Which orbitals give the best lower bound from a few operators: one N–O σ bond and three lone pairs of ammonia oxide

Ammonia oxide (H₃NO, SMILES [NH3+][O-]). Its heavy atoms lie along y. Bond lengths in Å: N–O 1.35. We keep 8 electrons in 5 delocalized RHF/def2-SVP orbitals, named by their main parts, and freeze the other 10. Filled in the mean field: 1 = σ(N–O) + s(O), 2 = σ(N–O) − s(O), 3 = px(O), 4 = pz(O). Empty: 5 = σ*(N–O).

Let a_p and b_p remove an up and a down electron from orbital p, and E_pq = a_p†a_q + b_p†b_q. Then H = Σ h_pq E_pq + ½ Σ (pq|rs) (E_pq E_rs − δ_qr E_ps) is defined by these rounded integrals, with h_pq = h_qp and (pq|rs) = (qp|rs) = (rs|pq). Any others are set to zero. That can drop small repulsion integrals, apart from their mean field, which we add to h. With that and the rounding, this H is only a model of the active space. Energies are in millihartree.
h11 = −5554, h22 = −4725, h33 = −4848, h44 = −4848, h55 = −4285, h12 = 224, h15 = 707, h25 = 500
(11|11) = 740, (11|22) = 631, (11|33) = 673, (11|44) = 673, (11|55) = 713, (22|22) = 654, (22|33) = 611, (22|44) = 611, (22|55) = 635, (33|33) = 747, (33|44) = 674, (33|55) = 629, (44|44) = 747, (44|55) = 629, (55|55) = 746
(12|12) = 143, (13|13) = 114, (14|14) = 114, (15|15) = 130, (23|23) = 53, (24|24) = 53, (25|25) = 142, (34|34) = 37, (35|35) = 33, (45|45) = 33
(11|12) = 29, (11|15) = −117, (11|25) = −22, (22|12) = −35, (22|15) = −20, (22|25) = −55, (33|12) = −81, (33|15) = −127, (33|25) = −95, (44|12) = −81, (44|15) = −127, (44|25) = −95, (55|12) = 49, (55|15) = −88
(12|15) = 21, (12|25) = 118, (13|23) = −53, (13|35) = −38, (14|24) = −53, (14|45) = −38, (15|25) = 60

E₀ is the lowest energy of this finite-basis H for 8 electrons with total spin 0. ⟨H⟩ is linear in the moments γ_pq = ⟨E_pq⟩ and Γ(pq|rs) = ⟨E_pq E_rs⟩ − δ_qr γ_ps, the spin-free one- and two-electron reduced density matrices (RDMs). As H is real, we can take the state to be real, with γ_pq = γ_qp and Γ(pq|rs) = Γ(rs|pq) = Γ(qp|sr). Minimizing ⟨H⟩ over all values of the moments that meet a chosen set of necessary conditions is a semidefinite program, and gives a lower bound (the variational 2-RDM method, or bootstrap).

Our operators are the excitations E_pq, the triplet excitations M_pq = √6 b_p†a_q, the singlet pairs S_pq = b_q a_p + b_p a_q, the triplet pairs T_pq = √6 a_q a_p, the hole pairs S† and T†, and c_p = √2 a_p and c†. The square roots only clear fractions. Averaging a state over all directions of its spin leaves γ and Γ unchanged, so we always do so, for trial states too. Then γ and Γ determine the averages of our operators' products. Normal ordering gives
⟨E_pq†E_rs⟩ = δ_pr γ_qs + Γ(qp|rs)
⟨M_pq†M_rs⟩ = 3δ_pr γ_qs − Γ(qp|rs) − 2Γ(qs|rp)
⟨S_pq†S_rs⟩ = Γ(pr|qs) + Γ(ps|qr)
For holes, add 2δ_pq w_rs + 2δ_rs w_pq − δ_ps w_rq − δ_rq w_ps to each Γ(pq|rs), where w = δ − γ.

The N-representability conditions that we impose are:
- Sum rules, two for the number of electrons and one for the total spin: Σ γ_pp = 8, Σ_r Γ(pq|rr) = 7γ_pq and Σ_r Γ(pr|rq) = −2γ_pq.
- Box bounds: 0 ≤ γ_pp ≤ 2, 0 ≤ Γ(pp|qq) ≤ 4, and any other γ is within ±1 and Γ within ±2.
- ⟨A†A⟩ ≥ 0 for each single operator A above.
- The square O†O has ⟨O†O⟩ ≥ 0 for every real combination O of the operators in a chosen basis, so that their moment matrix ⟨A†B⟩ is positive semidefinite. It has a block for each type of operator, and the constant 1 counts as type E. Complete blocks give the P (S, T), Q (S†, T†) and G (E, M) conditions. With only two holes, Q alone would already be exact.

This H is small enough to diagonalize, so we do that first. To make a trial state, we take the main kets of the exact lowest state, and optimize and round their amplitudes. This trial state, which we don't normalize, gives an upper bound. In its kets, pq creates the singlet pair a_p†b_q† + a_q†b_p†, and pp creates a_p†b_p†.
ψ = 200|11 22 33 44⟩ − 18|11 33 44 55⟩ − 9|22 33 44 55⟩ + 6|12 33 44 55⟩ − 5|11 22 33 55⟩ − 5|11 22 44 55⟩
Its energy is U ≈ −22621.659, and its correlation energy, counted from its first ket, is 24. The orbitals hold 1.99, 1.98, 2.00, 2.00 and 0.03 electrons. By the gap we mean U minus the lower bound, and by a gain or loss a rise or fall of the lower bound. We also solve with complete blocks beforehand, and use that bound and E₀ to judge our progress and decide when to stop.

We start with these operators in the basis:
Complete blocks: S, T, T†
The bound is then −24235.

A complete block is the same condition in any orbitals, but a few operators are not, and nor are the box bounds. We add up to 14 operators in these orbitals, and then start again in localized orbitals that span the same space. To set that budget, we made a first run in each set of orbitals, not shown here. Each could go past 14 operators while its gap was still large, but had to stop once it had 26 or more. They added 14 and 17 respectively. We took the smallest number, but at least 14. At each step we look for single operators or small groups that would rule out the current minimizer, and shortlist them, mainly by cheap estimates that use ψ. We try each candidate by solving again, and keep the one that raises the bound most per operator. Those that we show or work through are picked afterwards: the winner, and a sample that favours large gains and violations. Choices are made before rounding, and ties or very near ties are broken arbitrarily. Gains, losses and computed bounds follow from the rounded gaps, so a very small gain or loss shows as zero. Moments, matrix entries, weights and other diagnostics are each rounded from unrounded values, so they can disagree in the last digits, or show as zero when small. Numbers are computed in floating point unless they are called proved. Proved bounds are rounded outwards, and the windows between them come from the printed numbers, as do percentages. By the minimizer we mean the optimal moments, taken near their analytic centre if they aren't unique.

The dual solution is a certificate: it writes ⟨H⟩ as the bound plus nonnegative terms, such as weighted squares. A term's slack is its value in ψ, so the slacks add up to the gap and show where the bound, or ψ, falls short. In a tight certificate, an operator's square can therefore have a large weight only if the operator nearly annihilates ψ. A certificate's split into squares isn't unique, so squares that we quote in different places can come from different splits. If a square averages to −v at the minimizer, forcing it up to zero should raise the bound by about kv²/2, where k is its stiffness. A new operator often gains more than that, since it allows other squares too. One extra solve gives the stiffness of every square: 1/k = gᵀ(∇²Φ)⁻¹g, where g is the gradient of that average with respect to the independent moments, and Φ = −μ Σ log det is the interior-point solver's barrier, summed over the blocks and scalar inequalities, at the central path's point with μ = gap/200.

Step 1. The gap is 1613. We try 22 candidates, and show 12.
(a) The minimizer has Γ(11|12) = −1.35 (−0.01 in ψ; coefficient 58 in ⟨H⟩, counting every term with this moment), γ11 = 2, γ12 = −0.01, γ22 = 2, Γ(11|11) = 2, Γ(11|22) = 4 and Γ(12|21) = −2. For O = S11† + S12†,
⟨O†O⟩ = [4 − 4γ11 + 2Γ(11|11)] + [2 − γ11 − γ22 + Γ(11|22) + Γ(12|21)] + 2[2Γ(11|12) − 2γ12] = 0.00 + 0.00 − 5.36 = −5.36, against 0.02 in ψ.
Adding S11† and S12† would give the enlarged matrix the lowest eigenvalue −2.7, whose eigenvector's square has stiffness 120, which suggests a gain of 437. They gain 224.
(b) For O = M11 − M21,
⟨O†O⟩ = [3γ11 − 3Γ(11|11)] + [3γ11 − 2Γ(11|22) − Γ(12|21)] + 6Γ(11|12) = 0.00 + 0.00 − 8.10 = −8.10, against 0.02 in ψ.
Adding M11 and M21 would give eigenvalue −4.0 and stiffness 160, so we expect 1280. They gain 263.
(c) The minimizer has Γ(14|14) = −1.57 (0.00 in ψ; coefficient 114 in ⟨H⟩), γ44 = 1.72, Γ(11|44) = 3.44 and Γ(14|41) = −1.72. For O = M14 − 0.9 M41,
⟨O†O⟩ = [3γ44 − 2Γ(11|44) − Γ(14|41)] + 0.81[3γ11 − 2Γ(11|44) − Γ(14|41)] + 5.4Γ(14|14) = 0.00 + 0.68 − 8.48 = −7.80, against 0.03 in ψ.
Adding M14 and M41 would give eigenvalue −4.3 and stiffness 28, so we expect 259. They gain 113.
Gains from other candidates: E11, E12 and E33 → 382; E11, E12 and E44 → 382; M11 and M12 → 224; M11, M12 and M21 → 265; M13 and M31 → 113; M24 and M41 → 161; S11†, S22† and S33† → 252; S14† and S24† → 176; S33† and S44† → 122.
We keep M11 and M21. The operator M21 − 2 M11 puts an electron into the combination of orbitals φ2 − 2φ1 (where φ_p is orbital p), which already holds 2.00 electrons. So its square averages to only 0.0053 in ψ, against 0.048 for M21 alone. The new certificate has M21 in the square of M11 − 0.65 M21, with weight 57.

Step 2. The gap is 1350. We try 22 candidates, and show 8.
Slack in each block or other part of the certificate, leaving out any that rounds to zero: box bounds 1, single operators 11, S 1234, T 104.
Terms with most slack, taking at most one from each block: the square of S11 − 0.78 S12 + 0.74 S22 + 0.7 S33 + … with weight 42 has 455.
(a) The minimizer has Γ(22|55) = 1.39 (0.02 in ψ), Γ(12|25) = −0.92 (0.00 in ψ; coefficient 236 in ⟨H⟩), γ15 = 0.24 (0.00 in ψ; coefficient 1414 in ⟨H⟩), γ11 = 2, γ55 = 0.70, Γ(11|22) = 4, Γ(12|21) = −2, Γ(15|22) = −0.22 and Γ(25|52) = −0.70. For O = M21 − M25,
⟨O†O⟩ = [3γ11 − 2Γ(11|22) − Γ(12|21)] + [3γ55 − 2Γ(22|55) − Γ(25|52)] − 2[3γ15 − Γ(12|25) − 2Γ(15|22)] = 0.00 + 0.02 − 4.16 = −4.14, against 0.10 in ψ.
Adding M25 would give eigenvalue −2.1 and stiffness 110, so we expect 243. It gains 239.
(b) The minimizer has Γ(12|52) = −0.81 (0.00 in ψ; coefficient 236 in ⟨H⟩). For A = S15† and B = S22†,
⟨A†A⟩ = 2 − γ11 − γ55 + Γ(11|55) + Γ(15|51) = 0
⟨A†B⟩ = 2Γ(12|52) = −1.62, ⟨B†B⟩ = 4 − 4γ22 + 2Γ(22|22) = 0
So O = A + B has ⟨O†O⟩ = −3.2, against 0.03 in ψ.
Adding S15† and S22† would give eigenvalue −1.6 and stiffness 440, so we expect 563. They gain 130.
Gains from other candidates: E12 and E25 → 130; M22 → 185; M23 and M32 → 17; M33 → 159; M44 → 159; M51 → 99.
We keep M25, which moves an electron from σ*(N–O) to σ(N–O) − s(O) and flips its spin. Since M25 puts an electron into the nearly full σ(N–O) − s(O), it nearly annihilates ψ, and its square averages to only 0.053 there. The new certificate has M25 in the square of M21 − 0.98 M25 − 0.28 M11, with weight 83, and its cross terms with M25 supply 164 of the coefficient 236 of Γ(12|25) in ⟨H⟩.

Step 3. The gap is 1111. We try 22 candidates, and show 10.
The off-diagonal moments that lower the minimizer's energy most, relative to ψ, are Γ(25|33) = 1.15 (0.00 in ψ; coefficient −190 in ⟨H⟩), Γ(25|44) = 1.15 (0.00 in ψ; coefficient −190 in ⟨H⟩), Γ(12|33) = 1.21 (−0.02 in ψ; coefficient −162 in ⟨H⟩) and Γ(12|44) = 1.21 (−0.02 in ψ; coefficient −162 in ⟨H⟩).
add | lowest eigenvector of the enlarged matrix | eigenvalue −v | eigenvector's square in ψ | k | kv²/2 | gain
E13, E31, E32 | 0.6 E13 + 0.6 E31 − 0.5 E32 | −2.0 | <0.01 | 240 | 480 | 162
E34, E43 | 0.7 E34 − 0.7 E43 | −1.7 | 0 | 250 | 361 | 116
M12 | 0.7 M12 − 0.5 M25 + 0.5 M21 − 0.2 M11 | −2.4 | 0.01 | 8.2 | 24 | 155
M12, M22 | 0.6 M22 − 0.5 M12 − 0.5 M21 + 0.2 M25 + … | −5.7 | 0.01 | 6.1 | 99 | 439
M22 | 0.7 M22 − 0.7 M21 + 0.06 M25 + … | −3.4 | 0.04 | 36 | 208 | 163
M33 | 0.7 M33 + 0.7 M21 − 0.05 M25 + … | −2.0 | 0.02 | 130 | 260 | 108
M34, M43 | 0.7 M34 + 0.7 M43 | −5.2 | 0 | 34 | 460 | 116
M55 | 0.8 M55 − 0.6 M21 + 0.05 M11 − 0.04 M25 | −0.50 | 0.014 | 110 | 14 | 31
S13†, S23† | 0.7 S13† − 0.7 S23† | −1.5 | 0 | 500 | 563 | 136
S14†, S24† | 0.7 S14† − 0.7 S24† | −1.5 | 0 | 500 | 563 | 136
We keep M12 and M22. Since M12 puts an electron into the nearly full σ(N–O) + s(O), it nearly annihilates ψ, and its square averages to only 0.012 there. The new certificate has M12 in the square of M12 − 0.32 M11 − 0.2 M22 − 0.024 M21 + …, with weight 302, and its cross terms with M12 supply 44 of the coefficient 143 of Γ(12|12) in ⟨H⟩.

In tables, O combines the new operators, and perhaps some already in the basis, so that its square has a negative average at the minimizer.

Steps 4 to 11, showing only what we keep:
step | gap | add | O | ⟨O†O⟩ | in ψ | gain
4 | 672 | M15 | M11 − M15 | −4.2 | 0.02 | 97
5 | 575 | S33†, S44† | S33† − S44† | −7.4 | 0 | 103
6 | 472 | S11† | S11† + S44† | −4.0 | 0.02 | 115
7 | 357 | S12† | S12† − S33† | −3.2 | <0.01 | 161
8 | 195.8 | S22† | S22† + S44† | −4.9 | 0.05 | 99.0
9 | 96.8 | S55† | S22† + 0.8 S11† + 0.5 S55† | −0.92 | 0.55 | 70.1
10 | 26.74 | S15† | S15† − S33† | −0.71 | 0.002 | 23.18
11 | 3.56 | S25† | S25† − S33† | −0.11 | 0.002 | 3.30

With 14 operators added, the bound is −22621.923 and the gap is 0.264.

The sum-of-squares certificate for the conditions that we chose, rounded to rational numbers and verified in exact arithmetic, proves E₀ ≥ −22621.924. These are some of its main squares:
weight | operator | slack
471 | S12† + 0.26 S25† + 0.11 S15† + 0.1 S11† + … | 0.002
336 | S11† + 0.18 S22† + 0.09 S33† + 0.09 S44† + … | 0.001
199 | S55 + 0.21 S25 + 0.18 S15 + 0.09 S22 + … | 0.179
To see why S55 and S22 go together, note that S55|11 33 44 55⟩ = S22|11 22 33 44⟩. These kets have amplitudes −18 and 200 in ψ, so they cancel in S55 + 0.09 S22. Its square averages to 0.020 in ψ, against 0.052 for S55 alone.

With the trial state, we have proved −22621.924 ≤ E₀ ≤ −22621.659, a window of 0.265, or 1.1% of ψ's correlation energy. Our earlier diagonalization gave E₀ ≈ −22621.779, so the lower bound is off by 0.145 and the upper by 0.120.

Now take localized orbitals. In terms of the first set of orbitals χ, they are:
1 = σ(N–O) ≈ 0.73χ1 + 0.68χ2
2 = s(O) ≈ 0.68χ1 − 0.73χ2
3 = px(O) ≈ χ3
4 = pz(O) ≈ χ4
5 = σ*(N–O) ≈ χ5
The integrals are rounded afresh, so E₀ may change a little:
h11 = −4947, h22 = −5332, h33 = −4848, h44 = −4848, h55 = −4285, h12 = −430, h15 = 860, h25 = 113
(11|11) = 809, (11|22) = 517, (11|33) = 564, (11|44) = 564, (11|55) = 726, (22|22) = 814, (22|33) = 720, (22|44) = 720, (22|55) = 622, (33|33) = 747, (33|44) = 674, (33|55) = 629, (44|44) = 747, (44|55) = 629, (55|55) = 746
(12|12) = 29, (13|13) = 33, (14|14) = 33, (15|15) = 195, (23|23) = 134, (24|24) = 134, (25|25) = 77, (34|34) = 37, (35|35) = 33, (45|45) = 33
(11|12) = 45, (11|15) = 17, (11|25) = −94, (22|12) = −2, (22|15) = −170, (22|25) = 56, (33|12) = 37, (33|15) = −158, (33|25) = −17, (44|12) = 37, (44|15) = −158, (44|25) = −17, (55|12) = 35, (55|15) = −65, (55|25) = −59
(12|15) = −32, (12|25) = −40, (13|23) = 35, (13|35) = −27, (14|24) = 35, (14|45) = −27, (15|25) = −10, (23|35) = −27, (24|45) = −27

As before, we first diagonalize H, solve with complete blocks, and make a trial state:
ψ = 200|11 22 33 44⟩ − 19|22 33 44 55⟩ − 7|11 33 44 55⟩ − 5|11 22 33 55⟩ − 5|11 22 44 55⟩ − 5|12 33 44 55⟩
Its energy is U ≈ −22620.678, and its correlation energy, counted from its first ket, is 24. The orbitals hold 1.98, 2.00, 2.00, 2.00 and 0.03 electrons, each rounded separately.

With the same starting basis, the bound is −24073.

Steps 1 to 4, showing only what we keep:
step | gap | add | O | ⟨O†O⟩ | in ψ | gain
1 | 1452 | M12, M21, M22 | M12 + 0.8 M22 + 0.7 M21 | −11 | <0.1 | 519
2 | 933 | M52 | M22 − 0.5 M52 | −1.6 | 1.5 | 138
3 | 795 | S22†, S33† | S22† + S33† | −6.7 | 0.01 | 126
4 | 669 | S44† | S22† + S44† | −7.4 | 0.01 | 214

Step 5. The gap is 455. We try 22 candidates, and show 8.
Terms with most slack: the square of S11 + 0.98 S55 − 0.77 S25 + 0.64 S33 + … with weight 26 has 179; the square of M12 − 0.9 M22 + 0.51 M21 + 0.3 M52 with weight 75 has 45.
(a) The minimizer has Γ(11|15) = −0.52 (0.00 in ψ; coefficient 34 in ⟨H⟩) and Γ(11|55) = 0.66 (0.01 in ψ). For A = M15, B = M11, C = M33 and D = M44,
⟨A†A⟩ = 3γ55 − 2Γ(11|55) − Γ(15|51) = 0.08
⟨A†B⟩ = 3γ15 − 3Γ(11|15) = 2.01, ⟨B†B⟩ = 3γ11 − 3Γ(11|11) = 0.08
⟨A†C⟩ = −2Γ(13|35) − Γ(15|33) = −0.68, ⟨B†C⟩ = −Γ(11|33) − 2Γ(13|31) = −0.04, ⟨C†C⟩ = 3γ33 − 3Γ(33|33) = 0.04
⟨A†D⟩ = −2Γ(14|45) − Γ(15|44) = −0.68, ⟨B†D⟩ = −Γ(11|44) − 2Γ(14|41) = −0.04, ⟨C†D⟩ = −Γ(33|44) − 2Γ(34|43) = 0, ⟨D†D⟩ = 3γ44 − 3Γ(44|44) = 0.04
So O = A − 0.9B + 0.3C + 0.3D has ⟨O†O⟩ = −4.2, against 0.06 in ψ.
Adding M11, M15, M33 and M44 would give eigenvalue −5.2 and stiffness 2.5, so we expect 34. They gain 231.
(b) The minimizer has Γ(12|15) = −0.301 (0.00 in ψ; coefficient −64 in ⟨H⟩), γ22 = 1.933 (2.00 in ψ), γ11 = 1.97, Γ(11|22) = 3.810, Γ(11|55) = 0.66, Γ(12|21) = −1.905 and Γ(15|51) = −0.33. For O = M12 − 0.2 M51,
⟨O†O⟩ = [3γ22 − 2Γ(11|22) − Γ(12|21)] + 0.04[3γ11 − 2Γ(11|55) − Γ(15|51)] + 1.2Γ(12|15) = 0.084 + 0.197 − 0.361 = −0.080, against 0.29 in ψ.
Adding M51 would give eigenvalue −0.17 and stiffness 250, so we expect 4. It gains 8.
(c) The minimizer has Γ(14|14) = −1.33 (0.00 in ψ; coefficient 33 in ⟨H⟩), γ44 = 1.87, Γ(11|11) = 1.94 and Γ(44|44) = 1.85. For O = S11† + S44†,
⟨O†O⟩ = [4 − 4γ11 + 2Γ(11|11)] + [4 − 4γ44 + 2Γ(44|44)] + 4Γ(14|14) = 0.00 + 0.22 − 5.32 = −5.10, against 0.06 in ψ.
Adding S11† would give eigenvalue −3.5 and stiffness 15, so we expect 92. It gains 42.
Gains from other candidates: E13, E23 and E31 → 23; E13, E23, E31 and E32 → 25; E15 and E21 → 1; M11 → 9; M55 → 4.
We keep M11, M15, M33 and M44.

Step 6. The gap is 224.0. We try 22 candidates, and show 10.
Slack by part: single operators 5, M 38, S 179, S† 2.
(a) The minimizer has Γ(13|23) = −0.84 (0.00 in ψ; coefficient 70 in ⟨H⟩), γ11 = 1.97, γ33 = 1.97, Γ(13|31) = −1.93 and Γ(23|32) = −1.92. For O = E23 + E31,
⟨O†O⟩ = [γ33 + Γ(23|32)] + [γ11 + Γ(13|31)] + 2Γ(13|23) = 0.05 + 0.04 − 1.68 = −1.59, against less than 0.01 in ψ.
Adding E23 and E31 would give eigenvalue −0.79 and stiffness 11, so we expect 3.4. They gain 2.6.
(b) The minimizer has Γ(14|24) = −0.84 (0.00 in ψ; coefficient 70 in ⟨H⟩), γ22 = 1.96, γ44 = 1.97, Γ(14|41) = −1.93 and Γ(24|42) = −1.92. For O = E14 + E42,
⟨O†O⟩ = [γ44 + Γ(14|41)] + [γ22 + Γ(24|42)] + 2Γ(14|24) = 0.04 + 0.04 − 1.68 = −1.60, against 0.02 in ψ.
Adding E14 and E42 would give eigenvalue −0.79 and stiffness 11, so we expect 3.4. They gain 2.5.
(c) The minimizer has Γ(11|22) = 3.87, Γ(12|21) = −1.92 and Γ(33|33) = 1.94. For O = S12† + S33†,
⟨O†O⟩ = [2 − γ11 − γ22 + Γ(11|22) + Γ(12|21)] + [4 − 4γ33 + 2Γ(33|33)] + 4Γ(13|23) = 0.02 + 0.00 − 3.36 = −3.34, against 0 in ψ.
Adding S12† would give eigenvalue −2.4 and stiffness 51, so we expect 147. It gains 66.0.
Gains from other candidates: E14, E24 and E41 → 16.0; E32 and E35 → 0.0; M14, M41 and M42 → 16.3; M14 and M42 → 3.6; M25 → 35.7; S11† → 18.1; S25† → 28.3.
We keep S12†, which puts a singlet pair into σ(N–O) and s(O).

Step 7. The gap is 158.0. We try 22 candidates, and show 8.
(a) The minimizer has Γ(25|33) = 0.70 (0.00 in ψ; coefficient −34 in ⟨H⟩), Γ(25|52) = −0.17 (−0.02 in ψ; coefficient 77 in ⟨H⟩), γ33 = 1.94, γ55 = 0.20 and Γ(33|33) = 1.88. For O = E25 − 0.2 E33,
⟨O†O⟩ = [γ55 + Γ(25|52)] + 0.04[γ33 + Γ(33|33)] − 0.4Γ(25|33) = 0.030 + 0.153 − 0.280 = −0.097, against 0.16 in ψ.
Adding E25 and E33 would give eigenvalue −0.10 and stiffness 890, so we expect 4.5. They gain 4.6.
(b) The minimizer has Γ(13|13) = −1.12 (0.00 in ψ; coefficient 33 in ⟨H⟩), γ11 = 1.95, Γ(11|33) = 3.80 and Γ(13|31) = −1.87. For O = M13 − M31,
⟨O†O⟩ = [3γ33 − 2Γ(11|33) − Γ(13|31)] + [3γ11 − 2Γ(11|33) − Γ(13|31)] + 6Γ(13|13) = 0.09 + 0.12 − 6.72 = −6.51, against 0.09 in ψ.
Adding M13 and M31 would give eigenvalue −3.3 and stiffness 0.32, so we expect 1.7. They gain 1.1, though neither helps alone. The new minimizer satisfies this square mainly by moving Γ(13|13) from −1.12 to −0.04.
(c) The minimizer has γ25 = 0.26 (0.00 in ψ; coefficient 226 in ⟨H⟩), Γ(22|25) = −0.12 (0.00 in ψ; coefficient 112 in ⟨H⟩), Γ(22|55) = 0.34 (0.04 in ψ), γ22 = 1.97 and Γ(22|22) = 1.95. For O = M22 − M25,
⟨O†O⟩ = [3γ22 − 3Γ(22|22)] + [3γ55 − 2Γ(22|55) − Γ(25|52)] − 2[3γ25 − 3Γ(22|25)] = 0.06 + 0.09 − 2.28 = −2.13, against 0.01 in ψ.
Adding M25 would give eigenvalue −1.3 and stiffness 100, so we expect 85. It gains 52.9.
Gains from other candidates: E42 and E45 → 2.3; M14 and M41 → 1.1; M24 and M45 → 0.0; S11† → 29.1; S25† → 42.1.
We keep M25, which moves an electron from σ*(N–O) to s(O) and flips its spin. Note that M25|11 33 44 55⟩ = −M52|11 22 33 44⟩. These kets have amplitudes −7 and 200 in ψ, so they cancel in M25 − 0.035 M52. Its square averages to 0.0037 in ψ, against 0.011 for M25 alone. The new certificate has M25 in the square of M25 + 0.31 M15 + 0.22 M21 + 0.19 M11 − 0.05 M52 + …, with weight 121, and its cross terms with M25 supply −46 of the coefficient −188 of Γ(11|25) in ⟨H⟩.

Step 8. The gap is 105.1. We try 5 candidates, and show 4.
Slack by part: single operators 6, M 5, S 93, S† 1.
(a) The minimizer has Γ(13|13) = −1.29 (0.00 in ψ; coefficient 33 in ⟨H⟩), γ11 = 1.98, γ33 = 1.97, Γ(11|11) = 1.96 and Γ(33|33) = 1.96. For O = S11† + S33†,
⟨O†O⟩ = [4 − 4γ11 + 2Γ(11|11)] + [4 − 4γ33 + 2Γ(33|33)] + 4Γ(13|13) = 0.00 + 0.04 − 5.16 = −5.12, against 0.06 in ψ.
Adding S11† would give eigenvalue −3.6 and stiffness 11, so we expect 71. It gains 43.7.
(b) The minimizer has Γ(11|55) = 0.13 (0.01 in ψ), Γ(15|15) = −0.38 (−0.19 in ψ; coefficient 195 in ⟨H⟩), γ55 = 0.086 and Γ(15|51) = −0.06. For O = M15 − 0.2 M51,
⟨O†O⟩ = [3γ55 − 2Γ(11|55) − Γ(15|51)] + 0.04[3γ11 − 2Γ(11|55) − Γ(15|51)] + 1.2Γ(15|15) = 0.058 + 0.230 − 0.456 = −0.168, against 0.069 in ψ.
Adding M51 would give eigenvalue −0.16 and stiffness 490, so we expect 6.3. It gains 15.9.
Gains from other candidates: S15† → 6.7; S25† → 2.4.
We keep S11†, which puts a singlet pair into σ(N–O).

With 14 operators added, the bound is −22682.1 and the gap is 61.4.

The sum-of-squares certificate for the conditions that we chose, rounded to rational numbers and verified in exact arithmetic, proves E₀ ≥ −22682.2. These are some of its main squares:
weight | operator | slack
184 | M22 + 0.5 M33 + 0.5 M44 + 0.46 M11 + … | 0.3
164 | S55 − 0.33 S25 + 0.3 S11 − 0.06 S15 + … | 28
151 | M25 + 0.47 M15 + 0.24 M21 + 0.23 M33 + … | 1
The sum M11 + M22 is √6 times the spin-lowering operator of σ(N–O) and s(O) together, whose spins largely cancel: its square averages to 0 in ψ, against 0.0037 for M22 alone.

With the trial state, we have proved −22682.2 ≤ E₀ ≤ −22620.6, a window of 61.6, or 2.6 times ψ's correlation energy. Our earlier diagonalization gave E₀ ≈ −22620.7, so the lower bound is off by 61.5 and the upper by 0.1.

Each set of orbitals has its own trial state, and complete blocks would leave them gaps of 0.119 and 0.067. So to compare them, we give how far each gap is above that:
operators added, at most | delocalized orbitals | localized orbitals
0 | 1613 | 1452
3 | 1111 | 933
6 | 575 | 669
8 | 472 | 455
11 | 96.7 | 223.9
14 | 0.145 | 61.3